The spin of six strongly repelling electrons on a seven-site cluster with 15 bonds

The seven sites have one orbital each, and the 15 bonds are 1–2–…–7, 1–4, 1–6, 1–7, 2–5, 2–6, 2–7, 3–7, 4–6 and 4–7. The Hamiltonian is H = −t Σ hᵢⱼ + U Σ nᵢ↑nᵢ↓, where hᵢⱼ = Σσ (c†ᵢσ cⱼσ + h.c.) hops along a bond. Here t = 1, so energies are in units of t.

This finite Hubbard model holds six electrons, and E(S) is its lowest energy with total spin S. Which spin does the ground state have at large U, and from which U on can that be proved?

Each U that suffices for the proof is rounded up, as are bounds marked ≤. Ratios come from the printed numbers.

The one-electron levels are −4.42525, −0.61803, −0.16446, 0, 1.10674, 1.61803 and 2.48298. The fully polarized state fills the lowest six, for an energy of −2.4830 at any U. There is one hole, and the product of the matrix elements −t is negative around the loop through sites 1, 2 and 6, so Nagaoka's sign condition fails. Let T be the hopping, P project on states with no doubly occupied site, and Q = 1 − P. At U = ∞ only PTP is left.

S | multiplets in P | in Q | lowest of T | lowest of PTP
0 | 35 | 455 | −10.4155 | −3.0514
1 | 63 | 525 | −10.2510 | −3.2007
2 | 35 | 105 | −8.5263 | −3.0484
3 | 7 | 0 | −2.4830 | −2.4830

The triplet wins at U = ∞, and since that state feels no repulsion, its energy E* ≈ −3.2007 is an upper bound at every U. For another spin, let γ be the height of PTP above E*, and κ the depth of T below E*, so that Q(H − E*)Q ≥ U − κ. With B = QTP, the Schur complement shows that this spin lies above E* once U > κ + ‖B(PTP − E*)⁻¹B†‖, and more crudely once U > κ + ‖B‖²/γ. For S = 0 the crude value is about 7.2148 + 29.08/0.1493. Keeping all of QHQ gives the exact U at which the spin passes E*. Each value is rounded up and verified (0.1 s in all), and covers every larger U. S = 3 has no states in Q, and stays above E*.

S | κ | γ | ‖B‖² | U that suffices: crude | with the resolvent | with all of QHQ
0 | 7.2148 | 0.1493 | 29.08 | 202 | 195 | 186
2 | 5.3256 | 0.1523 | 18.71 | 129 | 121 | 115

So the ground state is a triplet for every U ≥ 186. The crude test asks for 1.09 times that, and the resolvent for 1.05 times. The triplet's own energy is lower at finite U, and an upper bound found at one U holds for all smaller U. Using it in place of E* extends the proof a step at a time.

from U | E(1) ≤ | first other spin to reach it | proved down to U
186 | −3.3302 | 0 | 98.8
98.8 | −3.4433 | 0 | 69.9
69.9 | −3.5421 | 0 | 55.6
55.6 | −3.6282 | 0 | 47
47 | −3.7044 | 0 | 41.3
41.3 | −3.7719 | 0 | 37.3
37.3 | −3.8310 | 0 | 34.3
34.3 | −3.8841 | 0 | 32

Together these prove S = 1 for all U ≥ 32, where we stop. Uncertified values of E(S) − E*, for the spins that depend on U, are:

U | S = 0 | S = 1 | S = 2
5 | −3.410 | −3.391 | −2.656
10 | −2.121 | −2.077 | −1.492
20 | −1.132 | −1.137 | −0.705
50 | −0.394 | −0.474 | −0.196
100 | −0.126 | −0.240 | −0.022
200 | 0.011 | −0.120 | 0.065
500 | 0.094 | −0.048 | 0.117

Other electron numbers N < 7 go the same way.

N | E* | other S | κ | γ | ‖B‖² | U with the resolvent | with all of QHQ
2 | −7.3056 (S = 0) | 1 | −2.2623 | 2.2623 | 0.00 | 0 | 0
3 | −7.1920 (S = 1/2) | 3/2 | −1.9843 | 1.9843 | 0.00 | 0 | 0
4 | −6.4481 (S = 1) | 0 | 3.6385 | 0.1164 | 25.15 | 173 | 165
4 | the same | 2 | −1.2404 | 1.2404 | 0.00 | 0 | 0
5 | −5.3069 (S = 3/2) | 1/2 | 4.9441 | 0.1528 | 26.86 | 152 | 144
5 | the same | 5/2 | −1.2059 | 1.2059 | 0.00 | 0 | 0